Lower bounds from smaller clusters, for charges (−3, +3, +1, −1) of masses (10, 5, 1.5, 1) in a plane

Four point charges move in a continuous plane, with H = Σ pᵢ²/2mᵢ + Σᵢ<ⱼ qᵢqⱼ/rᵢⱼ and ħ = 1. Particles 1 to 4 have charges −3, +3, +1, −1 and masses 10, 5, 1.5, 1. E is the bottom of the spectrum, at zero total momentum. Labels such as 12 name groups of particles. Bound E by splitting H.

Bounds are rounded outwards (lower ones down, upper ones up). Gaps, and percentages of them, come from the printed numbers.

If H is split into pieces, E is at least the sum of their ground energies. An attraction −g/r with kinetic energy νk²/2, where the momentum k is conjugate to the separation, has the ground energy −2g²/ν. An isolated pair has ν = 1/mᵢ + 1/mⱼ:
attracting pairs | g | ν | energy alone
12 | 9 | 0.3 | −540
13 | 3 | 23/30 | −23.48
24 | 3 | 1.2 | −15
34 | 1 | 5/3 | −1.2

Drop the repulsions (14, 23) and divide each particle's kinetic energy equally among its attractions. Rounded down, the pairs get ν₁₂ = 0.15; ν₁₃ = 0.3833; ν₂₄ = 0.6; ν₃₄ = 5/6, so E ≥ −2[81/0.15 + 9/0.3833 + 9/0.6 + 1/(5/6)] ≥ −1159.4. Better, particle 1 gives all to 12; 2 gives all to 12; 3 gives all to 13; 4 gives 0.75 to 24 and 0.25 to 34. Then ν₁₂ = 0.3; ν₁₃ = 2/3; ν₂₄ = 0.75; ν₃₄ = 0.25, and E ≥ −2[81/0.3 + 9/(2/3) + 9/0.75 + 1/0.25] = −599.0.

At zero total momentum p₁ can be eliminated, and any combination Σcₙpₙ with cⱼ − cᵢ = 1 (and c₁ = 0) is conjugate to the separation of i and j. A semidefinite program picks
k₁₂ = p₂ + 0.32p₃ + 0.35p₄, ν₁₂ = 0.298
k₁₃ = 0.01p₂ + p₃ + 0.13p₄, ν₁₃ = 0.684
k₂₄ = −0.01p₂ + 0.07p₃ + 0.99p₄, ν₂₄ = 0.907
k₃₄ = −0.35p₃ + 0.65p₄, ν₃₄ = 0.36
To three decimals, Σνk² is 0.298p₂² + 0.763p₃² + 1.089p₄² + 0.203p₂·p₃ + 0.192p₂·p₄ + 0.207p₃·p₄, and twice the kinetic energy is 0.3p₂² + 0.767p₃² + 1.1p₄² + 0.2p₂·p₃ + 0.2p₂·p₄ + 0.2p₃·p₄. Unrounded, the latter minus the former is positive semidefinite. So E ≥ −2[81/0.298 + 9/0.684 + 9/0.907 + 1/0.36] ≥ −595.4.

A triple can also keep part of a repulsion. Each takes a positive part of the kinetic form, which fixes its three ν (rounded here, with their shares of the isolated values; the rest of each is spent in triples that lack that pair). Its energy is at least inf (hφ)/φ for its Hamiltonian h and any φ > 0 (Barta). Here log φ is a polynomial of 255 terms in compactified distances, and Bernstein expansions verify the infimum. With optimized shares:
123: potential −4.41/r₁₂ − 2.94/r₁₃ + 2.88/r₂₃, with ν₁₂ = 0.1470 (49%), ν₁₃ = 0.2598 (34%), ν₂₃ = 0.2409 (28%). Its pair 12 alone would have −264.6, and the triple is above −265.48.
124: potential −4.59/r₁₂ − 2.88/r₂₄ + 2.88/r₁₄, with ν₁₂ = 0.1530 (51%), ν₂₄ = 0.2784 (23%), ν₁₄ = 0.1598 (15%). Its pair 12 alone would have −275.4, and the triple is above −276.00.
134: potential −0.06/r₁₃ − 0.46/r₃₄ + 0.12/r₁₄, with ν₁₃ = 0.2280 (30%), ν₃₄ = 0.7666 (46%), ν₁₄ = 0.2131 (19%). Its pair 34 alone would have −0.552, and the triple is above −0.553.
234: potential −0.12/r₂₄ − 0.54/r₃₄ + 0.12/r₂₃, with ν₂₄ = 0.4677 (39%), ν₃₄ = 0.9001 (54%), ν₂₃ = 0.1182 (14%). Its pair 34 alone would have −0.648, and the triple is above −0.661.
So E ≥ −265.48 − 276.00 − 0.553 − 0.661 ≥ −542.7.

From above, the separately calculated fragments 12 + 34 give E ≤ −541.2, which 200 correlated Gaussians don't improve. Relative to that energy:
pieces | E ≥ | gap | seconds
pairs, equal shares | −1159.4 | 114% | –
pairs, tuned shares | −599.0 | 11% | –
pairs, mixed momenta | −595.4 | 10% | 0.03
triples | −542.7 | 0.28% | 140
Thus −542.7 ≤ E ≤ −541.2, from the row for triples. Triples close 97% of the gap that pairs leave.

The rest is uncertified. The triples' own trial energies add up to −541.2, so all of their gap could come from bounding them, and not from the splitting. With the repulsions dropped, the best triples would give about −590. The last column is the loss, relative to |E|, of the best splitting without that triple and its copies.
triple | loss without it
123 | 4.4%
124 | 3.0%
134 | under 0.5%
234 | under 0.5%